Cutting a C₁₃H₁₃ cation with one hexagon into fragments: lower bounds in the Hubbard model

The neutral parent is C₁₃H₁₃, with the SMILES [CH2]C1=CC(=CC=C)C(=CC=C)C=C1. Its 13 carbons, numbered in that order, have one π orbital each, and the 13 bonds are 1–2–…–7, 8–9–10–11, 12–13, 2–13, 4–8 and 8–12. The Hamiltonian is H = −t Σ hᵢⱼ + U Σ nᵢ↑nᵢ↓, where hᵢⱼ = Σσ (c†ᵢσ cⱼσ + h.c.) hops along a bond. Here t = 1 and U = 8, so energies are in units of t.

We bound E₀, the lowest energy of this finite lattice model with 12 π electrons, using interacting pieces of at most six atoms.

Bounds are rounded outwards (lower ones down, upper ones up, after a tiny safety margin that can shift even round values). Gaps and percentages come from the printed numbers.

From above, the best determinant found, which breaks spin symmetry with |n↑ − n↓| up to 0.97, gives −4.242 and a matrix-product state of bond dimension 200 gives E₀ ≤ −5.875, with a hopping energy of −9.09. For a lower bound, put xᵢ = nᵢ − 1 and qᵢ = xᵢ²/2. Since Σxᵢ = −1, the on-site terms equal 8Σqᵢ − 4, and any multiple μ(Σxᵢ + 1) can be subtracted. If H is cut into pieces, E₀ is at least the sum of their lowest eigenvalues, each taken over all electron numbers N and spins S (Anderson's bound).

Start with the bonds. Each term is shared equally among those of the 13 pieces that contain it. Here μ = −3.6, which leaves a constant of −0.4. Like pieces share a row.

piece | how many | N, S | energy ≥
−h₁₂ + 8q₁ + (8/3)q₂ + 3.6x₁ + 1.2x₂ | 1 | 2, 0 | −0.775
−h₂₃ + (8/3)q₂ + 4q₃ + 1.2x₂ + 1.8x₃ | 6 | 2, 0 | −0.953
−h₄₈ + (8/3)(q₄ + q₈) + 1.2(x₄ + x₈) | 1 | 2, 0 | −1.071
−h₅₆ + 4(q₅ + q₆) + 1.8(x₅ + x₆) | 3 | 2, 0 | −0.829
−h₆₇ + 4q₆ + 8q₇ + 1.8x₆ + 3.6x₇ | 2 | 1, 1/2 | −0.705

So E₀ ≥ −0.4 − 0.775 − 6×0.953 − 1.071 − 3×0.829 − 2×0.705 = −11.861. The pieces' ground states disagree: ⟨q₆⟩ is 0.073 in {5, 6} but 0.275 in {6, 7} (the trial state has 0.055). Moving a little of a term to the piece where it contributes the higher energy raises the sum.

The next table tunes the shares, then adds a free-electron piece that spans the whole graph (its minimum is −Σ|one-electron levels|), and then lets overlapping pieces trade terms Sᵢ·Sⱼ, xᵢxⱼ and longer hops that cancel in the sum. Each entry has its own tuned μ. A piece that lies inside a larger one is dropped. A linking piece is a bond that those rings miss, with its neighbours if that makes at most six.

pieces | how many | atoms in each | equal | tuned | free piece | trades | gap/hopping energy | seconds
bonds | 13 | 2 | −11.81 | −11.72 | −10.88 | −10.88 | 55% | 3.0
stars (an atom and its neighbours) | 10 | 3–4 | −7.91 | −7.05 | −7.05 | −7.03 | 13% | 5.1
connected triples | 16 | 3 | −8.46 | −7.90 | −7.90 | −7.87 | 22% | 7.6
hexagons with linking pieces | 6 | 4–6 | −7.60 | −6.65 | −6.65 | −6.53 | 7.2% | 13
connected sets of four | 22 | 4 | −8.42 | −6.84 | −6.84 | −6.75 | 9.6% | 29
bonds with all their neighbours | 10 | 4–6 | −7.66 | −6.58 | −6.58 | −6.50 | 6.9% | 28

For the bonds with all their neighbours, the three steps remove 61%, 0% and 4% of the equal shares' gap.

Here is a whole certificate on the bonds with all their neighbours, with the shares from the column “tuned” rounded. Here μ = −2.58, which leaves a constant of −1.42. A piece's slack is its mean in the trial state less its bound.

piece | copies | N, S | energy ≥ | slack
−0.18h₁₂ − 0.23h₂₃ − 0.12h₂,₁₃ − 0.11h₃₄ + 1.49q₁ + 1.46q₂ + 1.41q₃ + 0.32q₄ + 0.39q₁₃ + 0.5x₁ + 0.47x₂ + 0.45x₃ + 0.11(x₄ + x₁₃) | 1 | 5, 1/2 | −0.244 | 0.039
−0.82h₁₂ − 0.69h₂₃ − 0.88h₂,₁₃ − 0.51h₁₂,₁₃ + 6.51q₁ + 6.3q₂ + 2.67q₃ + 2.05q₁₂ + 5.52q₁₃ + 2.08x₁ + 2.03x₂ + 0.83x₃ + 0.81x₁₂ + 1.72x₁₃ | 1 | 4, 1 | −1.096 | 0.115
−0.08h₂₃ − 0.23h₃₄ − 0.14h₄₅ − 0.1h₄₈ + 0.24q₂ + 1.29(q₃ + q₄) + 0.51q₅ + 0.18q₈ + 0.08x₂ + 0.41x₃ + 0.4x₄ + 0.14x₅ + 0.05x₈ | 1 | 5, 1/2 | −0.238 | 0.053
0.01(q₁₂ + q₁₃) | 1 | 2, 0 or 2, 1 | −0.001 | 0.002
0.01(q₄ + q₅) | 1 | 2, 0 or 2, 1 | −0.001 | 0.003
−0.66h₃₄ − 0.56h₄₅ − 0.69h₄₈ − 0.34h₈₉ − 0.33h₈,₁₂ + 2.63q₃ + 5.09q₄ + 2.09q₅ + 3.52q₈ + 1.3q₉ + 1.15q₁₂ + 0.89x₃ + 1.59x₄ + 0.6x₅ + 1.07x₈ + 0.37x₉ + 0.33x₁₂ | 1 | 5, 1/2 | −1.070 | 0.209
−0.3h₄₅ − (h₅₆ + h₆₇) + 0.86q₄ + 5.39q₅ + 8(q₆ + q₇) + 0.38x₄ + 1.84x₅ + 2.58(x₆ + x₇) | 1 | 3, 1/2 | −0.899 | 0.088
0.01(q₈ + q₉) | 1 | 2, 0 or 2, 1 | −0.001 | 0.003
−0.21h₄₈ − 0.32h₈₉ − 0.67h₈,₁₂ − 0.49h₁₂,₁₃ + 0.43q₄ + 3.22q₈ + 1.27q₉ + 4.79q₁₂ + 2.08q₁₃ + 0.1x₄ + x₈ + 0.35x₉ + 1.44x₁₂ + 0.75x₁₃ | 1 | 4, 0 | −0.716 | 0.134
−0.34h₈₉ − (h₉,₁₀ + h₁₀,₁₁) + 1.07q₈ + 5.42q₉ + 8(q₁₀ + q₁₁) + 0.46x₈ + 1.86x₉ + 2.58(x₁₀ + x₁₁) | 1 | 3, 1/2 | −0.916 | 0.081

So E₀ ≥ −1.42 − 0.244 − 1.096 − 0.238 − 0.001 − 0.001 − 1.070 − 0.899 − 0.001 − 0.716 − 0.916 = −6.602. The slacks add up to 0.727, which is this certificate's gap, and 29% of that lies in the piece on {3, 4, 5, 8, 9, 12}. The best entry in the table of all the cuts gives −6.50 ≤ E₀ ≤ −5.875.